Delsarte–Yudin and Cohn–Woo three-point bounds for 28 axes on ℝP⁵ with the long-range repulsion −r^(3/2)

N = 28 undirected axes in ℝ⁶ act as classical particles. Two at an angle θ have the distance r = sin θ. The energy E sums −r^(3/2) over all 378 pairs, and E₀ is its minimum.

Bounds are rounded outwards (lower ones down, upper ones up). The percentages that pairs and triples leave or close come from the printed bounds.

With t = cos²θ, a pair has f(t) = −(1 − t)^(3/4). The zonal polynomials of ℝP⁵ are P₁ = (6t − 1)/5, P₂ = (80t² − 48t + 3)/35, P₃ = (112t³ − 120t² + 30t − 1)/21, P₄ = (2304t⁴ − 3584t³ + 1680t² − 240t + 5)/165, … By the addition theorem, each structure factor S_k = 1 + (1/14) Σ_pairs P_k(t) is a sum of squares. For h = Σ c_k P_k,
E = 392 c₀ − 14 h(1) + Σ_pairs (f − h) + 14 Σ_(k≥1) c_k S_k,
so E₀ ≥ 392 c₀ − 14 h(1) if h ≤ f and c₁, c₂, … ≥ 0.

Where should h touch f? The uniform moments are ⟨t^j⟩ = 1/6, 1/16, 1/32, … If S₁ to S_m vanished, a particle's 27 partners would have Σ t^j = 28⟨t^j⟩ − 1 = 11/3, 3/4, −1/8, … up to j = m. Rule m, the Gauss or Radau quadrature for these sums, puts w partners at each root t of a polynomial. As f's derivatives are nonnegative, its Hermite interpolant there is an h ≤ f. Each has c_k ≥ 0, and proves E₀ ≥ 14 Σ w f. The last column is the rule's own 1 + Σ w P_(m+1)(t), which no real configuration can make negative. All entries are calculated from the unrounded t and w.
m | polynomial | t (w) | f(t) | lower bound | S_(m+1)
1 | 81t − 11 | 0.136 (27) | −0.8963 | −338.807 | −0.58
2 | t(44t − 9) | 0 (9.07), 0.205 (17.93) | −1.000, −0.8423 | −338.4206 | 1.5
At m = 3, 20t² + 18t − 3 has a root outside (0, 1). Rule 2 has S₄ = 1.2, S₅ = 0.45, S₆ = 1.5, S₇ = 0.80, S₈ = 0.97, and nothing negative up to k = 14, so by duality those degrees add nothing.

For an explicit h of degree 2, round the nodes to 0, 0.2, 0.2 (doubled where h is tangent). Calculated unrounded and shown to 6 decimals, f's divided differences are
order 0: −1, −0.845897, −0.845897
order 1: 0.770515, 0.793028
order 2: 0.112568
h = −1 + 0.770515t + 0.112568t(t − 0.2)
= −1 + 0.748001t + 0.112568t²
= −0.868298 + 0.679618 P₁ + 0.049248 P₂.
Here f − h = t(t − 0.2)² f⁽³⁾(ξ)/6 ≥ 0, h(1) = −0.13943 and E₀ ≥ −338.421.

Could real particles follow rule 2? Call its shells A, B. The polynomials ℓ_a = Σ ℓ_ak P_k that are 1 on shell a and 0 on the others are 0.1852 − 4.0741 P₁, 0.8148 + 4.0741 P₁. Sums of their products would be uniform averages, so a pair in shell c, at t, would carry 28 Σ ℓ_ak ℓ_bk P_k(t)/n_k − ℓ_a(1)δ_bc − ℓ_b(1)δ_ac triangles with the other sides a and b, where n_k = 1, 20 counts harmonics. The table uses the unrounded t and ℓ.
ab on c | Gram determinant (best signs) | count
AA on A | 1 | 4.091
AB on A | 0.795 | 3.984
BB on A | 0.591 | 13.942
AA on B | 0.795 | 2.016
AB on B | 0.591 | 7.058
BB on B | 0.571 | 9.868
The counts aren't all integers.

For three distinct particles x, y, z let u = x·y, v = x·z, p = y·z − uv and q = (1 − u²)(1 − v²). The zonal polynomials of the azimuths about x become Q₀ = 1, Q₁ = p, Q₂ = (5p² − q)/4, Q₃ = (7p³ − 3pq)/4, Q₄ = (21p⁴ − 14p²q + q²)/8, Q₅ = (33p⁵ − 30p³q + 5pq²)/8, … Averaged over triples, for i, j of the parity of k, M_k[i, j] = 26⟨u^i v^j Q_k⟩ + ⟨u^(i+j) (1 − u²)^k⟩ is positive semidefinite, by the same addition theorem, and the Gram determinant requires q ≥ p². A semidefinite program adds this up to total degree D, and interval arithmetic verifies its bound (D = 24 lost precision and is left out).
D | moments | nearest shells t (w) with w > 0.06, uncertified | lower bound | seconds
8 | 14 | 0 (9.1), 0.2 (17.9) | no gain | 0.2
12 | 33 | 0 (9.1), 0.2 (17.9) | no gain | 0.9
16 | 63 | 0 (9.1), 0.2 (17.9) | no gain | 1.6
20 | 107 | 2×10⁻⁵ (9), 0.2 (16.7), 0.25 (1.3) | −338.4200 | 5.2

The best of 1000 numerical descents has, numerically, 16 kinds of site, with t from 0 to 0.313. Its verified energy gives −338.4200 ≤ E₀ ≤ −338.4066. Random positions average −327.78, so the correlation energy (the amount that the upper bound saves) is 10.63. Pairs alone leave 0.13% of the correlation energy. Triples close 0% of that at D = 8, 0% at D = 12, 0% at D = 16 and 4.3% at D = 20, leaving 0.13%.

At D = 20 the gain over pairs (uncertified) falls to 74% without M₁, 3% without M₂ and 63% without M₃. It stays above 95% without any one of q ≥ p², M₀, M₄ and M₅. These tests don't cover the other constraints. S₁ to S₄ are 0, 0, 1.5, 1.2 in the relaxed optimum (where 0 means under 10⁻⁴) and 1.8×10⁻⁶, 0.0021, 1.6, 1.0 in the trial. On the trial, the certificate's slack comes from penalized triangles (32%), M₈ (23%), M₃ (20%), M₂ (9%), M₅ (9%) and smaller terms (7%). No pair's slack can exceed the gap, so interval bounds on it show that a ground state has every r ≥ 0.4.